The mixture A₃B in a one-dimensional trap, with contact forces

Three bosons A of mass 6 and one particle B of mass 1 move in ℝ, each with p²/2m + ½mx² (ħ = ω = 1). A pair at distance r has V = 0.25δ(r) for AA and V = −δ(r) for AB. E is the ground-state energy.

Bounds, including those on the pairs' levels, are rounded outwards (lower ones down, upper ones up). The gap and percentages come from the printed numbers.

The total mass is 18 + 1 = 19. Post's identity makes H − 1/2 a sum of pair terms ½wp² + ½kr² + V, with k = mm′/19 and w = (m + m′)²/(19mm′). For gδ(r) the lowest level is η√(wk), where 2Γ(¾ − η/2)/Γ(¼ − η/2) = −γ and γ = g/(w³k)^¼.
pair | number | k | w | √(wk) | γ | η | level ≥
AA | 3 | 36/19 | 4/19 | 0.6316 | 0.6856 | 0.7997 | 0.5050
AB | 3 | 6/19 | 49/114 | 0.36842 | −2.51294 | −3.11931 | −1.1493
So E ≥ 0.5 + 3 × 0.5050 − 3 × 1.1493 = −1.4329.

The internal kinetic energy of A₃ can be reshared, since any normalized mix of pᵢ − P/N, pⱼ − P′/N′ and two species' relative momentum is conjugate to r, with P and P′ their total momenta. A share s from N bosons of total mass M gives like pairs w = 4s/M, and n unlike pairs √w = Σ√(s(N − 1)²/Mn) + √((M + M′)²/19MM′n). A gives 0.33 (was 18/19) to AA and 0.67 (was 1/19) to AB (10 ms to optimize).
pair | w, rounded down | √(wk) | γ | η | level ≥
AA | 0.33 × 2/9 ≥ 0.073333 | 0.3728 | 1.512 | 1.0061 | 0.3750
AB | [√(0.67 × 2/27) + √(19/54)]² ≥ 0.66577 | 0.4585 | −1.8099 | −1.5695 | −0.7197
Now E ≥ 0.5 + 3 × 0.3750 − 3 × 0.7197 = −0.5341.

From above take exp(−½Σar²), with a = 1.7 for AA and 1.3 for AB. A pair has ⟨r²⟩ = (1/2)R and ⟨δ⟩ = 1/√(πR), where R is its resistance in a network of conductances a. Modes within A have stiffness 3 × 1.7 + 1 × 1.3 = 6.4. Energies are rounded up.
pair | R | (1/4)a(1/m + 1/m′) | (1/4)kR | ⟨V⟩ | all such pairs
AA | 2/6.4 ≈ 0.3125 | 0.1417 | 0.1481 | 0.2524 | 1.6266
AB | (2/3)/6.4 + 1/3.900 ≈ 0.3606 | 0.3792 | 0.0285 | −0.9395 | −1.5954
With the centre of mass, E ≤ 0.5312.

So −0.5341 ≤ E ≤ 0.5312. The gap 1.0653 is 30% of the trial state's Σ|⟨V⟩| = 3.58, and resharing closed 46% of Post's. Gaussians of the unrounded widths overshoot the reshared levels by totals of 0.2525 for AA and 0.8109 for AB, leaving 0.0019 for the trial state's extra kinetic energy and rounding. Attraction wins, as E is below the free 2. Without the trap this state has internal energy −0.498 or less, so some of the atoms bind by themselves.

Changing only AB gives:
V for AB | A's share to AB | Post | reshared | upper
δ(r) | 0.12 | 3.280 | 3.288 | 3.914
−0.5δ(r) | 0.34 | 1.273 | 1.399 | 1.768
−2δ(r) | 0.9 | −11.934 | −6.987 | −3.175